Temple and Lehmann bounds for a sum of two powers in the s wave

In the continuum in three dimensions, H = −∇² + V(r) (ħ = 1, mass ½), with V(r) = √r − 4/√r. Bound the lowest level E with ℓ = 0, using N-term polynomials in r times r e^(−1.25r) or in r² times r e^(−0.4r²) as reduced radial functions. Errors are relative to the kinetic energy.

Bounds are rounded outwards (lower ones down, upper ones up), and Temple's parameter ρ is rounded down. Errors and the gap come from the printed numbers.

Temple's bound, E ≥ ⟨H⟩ − σ²/(ρ − ⟨H⟩) with σ² = ⟨H²⟩ − ⟨H⟩², follows from (H − E)(H − ρ) ≥ 0. It needs a ρ above ⟨H⟩ and no higher than the rest of this sector's spectrum. Interval arithmetic shows V ≥ 0.639 − 4.11/r. That Coulomb potential, a constant plus −b/r with b = 4.11, adds −b²/(2n + 2)² to that constant for n nodes. It therefore has its second level at 0.639 − (4.11/4)² ≈ −0.417, so take ρ = −0.42. For reference, node counting gives −1.66008861 < E < −1.66008860, with a kinetic energy near 1.27. The tables give the N-term Ritz upper bound, that state's variance and Temple bound, and Lehmann's lower bound. Brackets give errors from the middle of the node count's interval.

For u = r e^(−1.25r), Hu/u = 2.5/r − 4/√r − 1.5625 + √r. ⟨1/r⟩ = 5/4 = 1.25, ⟨1/√r⟩ = 3√10 √π/16 ≈ 1.050936 and ⟨√r⟩ = 3√10 √π/16 ≈ 1.050936, so ⟨H⟩ ≈ −1.59031. The square is 6.25/r² − 20/r^(3/2) + 8.1875/r + 17.5/√r − 5.55859375 − 3.125√r + r, so ⟨H²⟩ ≈ 19.531250 − 35.031195 + 10.234375 + 18.391377 − 5.558594 − 3.284175 + 1.200000 ≈ 5.48304 and σ² ≈ 2.9540. Temple subtracts 2.9540/1.1703 ≈ 2.524.
With u normalized and ru added, the matrices of 1, H and H² are S ≈ [[1, 1.2], [1.2, 1.92]], H ≈ [[−1.59031, −2.10743], [−2.10743, −2.23688]] and G ≈ [[5.48304, 0.240591], [0.240591, 7.76966]]. From the unrounded entries, Ritz's equation is λ² + 0.484236λ − 1.84155 ≈ 0. Lehmann's bound, the best Temple bound in the span, is the root below ρ of det(G − ρH − λ(H − ρS)), here λ² − 18.8966λ − 36.2056 ≈ 0.
N | Ritz | its σ² | its Temple bound | Lehmann
1 | −1.590 (5.5%) | 2.95 | −4.12 (194%) | −4.12 (194%)
2 | −1.620 (3.2%) | 1.23 | −2.65 (78%) | −1.754 (7.4%)
3 | −1.6568 (0.26%) | 0.154 | −1.79 (10%) | −1.686 (2.0%)
4 | −1.660025 (0.0050%) | 0.0233 | −1.679 (1.5%) | −1.6682 (0.64%)
6 | −1.660073 (0.0012%) | 0.0156 | −1.673 (1.0%) | −1.6653 (0.41%)
8 | −1.6600787 (0.00078%) | 0.0115 | −1.6694 (0.73%) | −1.6634 (0.26%)
At N = 8 (50 ms), the Ritz state's innermost 1% of probability carries 99% of σ², and its outermost 1% carries under 1%. The node count's ρ = 0.13 would take Lehmann's bound to −1.6621 (0.16%).

For u = r e^(−0.4r²), Hu/u = −4/√r + 2.4 + √r − 0.64r². ⟨1/√r⟩ ≈ 0.967272, ⟨√r⟩ ≈ 1.09655 and ⟨r²⟩ = 15/8 = 1.875, so ⟨H⟩ ≈ −1.57254. The square is 16/r − 19.2/√r − 2.24 + 4.8√r + r + 5.12r^(3/2) − 3.072r² − 1.28r^(5/2) + 0.4096r⁴, so ⟨H²⟩ ≈ 16.148048 − 18.571623 − 2.240000 + 5.263430 + 1.261566 + 7.738176 − 5.760000 − 3.070334 + 2.400000 ≈ 3.16926 and σ² ≈ 0.69638. Temple subtracts 0.69638/1.1525 ≈ 0.6042.
Adding r²u gives S ≈ [[1, 1.875], [1.875, 5.85938]], H ≈ [[−1.57254, −2.89675], [−2.89675, −3.60105]] and G ≈ [[3.16926, 5.50955], [5.50955, 14.0981]]. From the unrounded entries, Ritz's equation is λ² + 0.832997λ − 1.16410 ≈ 0. Lehmann's is λ² + 0.237283λ − 4.19334 ≈ 0.
N | Ritz | its σ² | its Temple bound | Lehmann
1 | −1.572 (6.9%) | 0.696 | −2.18 (41%) | −2.18 (41%)
2 | −1.573 (6.9%) | 0.703 | −2.19 (42%) | −2.17 (40%)
3 | −1.634 (2.1%) | 0.451 | −2.01 (28%) | −1.95 (23%)
4 | −1.638 (1.7%) | 0.420 | −1.99 (26%) | −1.94 (22%)
6 | −1.6504 (0.76%) | 0.305 | −1.90 (19%) | −1.87 (17%)
8 | −1.6546 (0.43%) | 0.240 | −1.85 (15%) | −1.83 (13%)
At N = 8 (70 ms), the Ritz state's innermost 1% of probability carries 66% of σ², and its outermost 1% carries 2%.

With ρ = −0.42, the tables give at best −1.6634 ≤ E ≤ −1.6600787, a gap of 0.26%.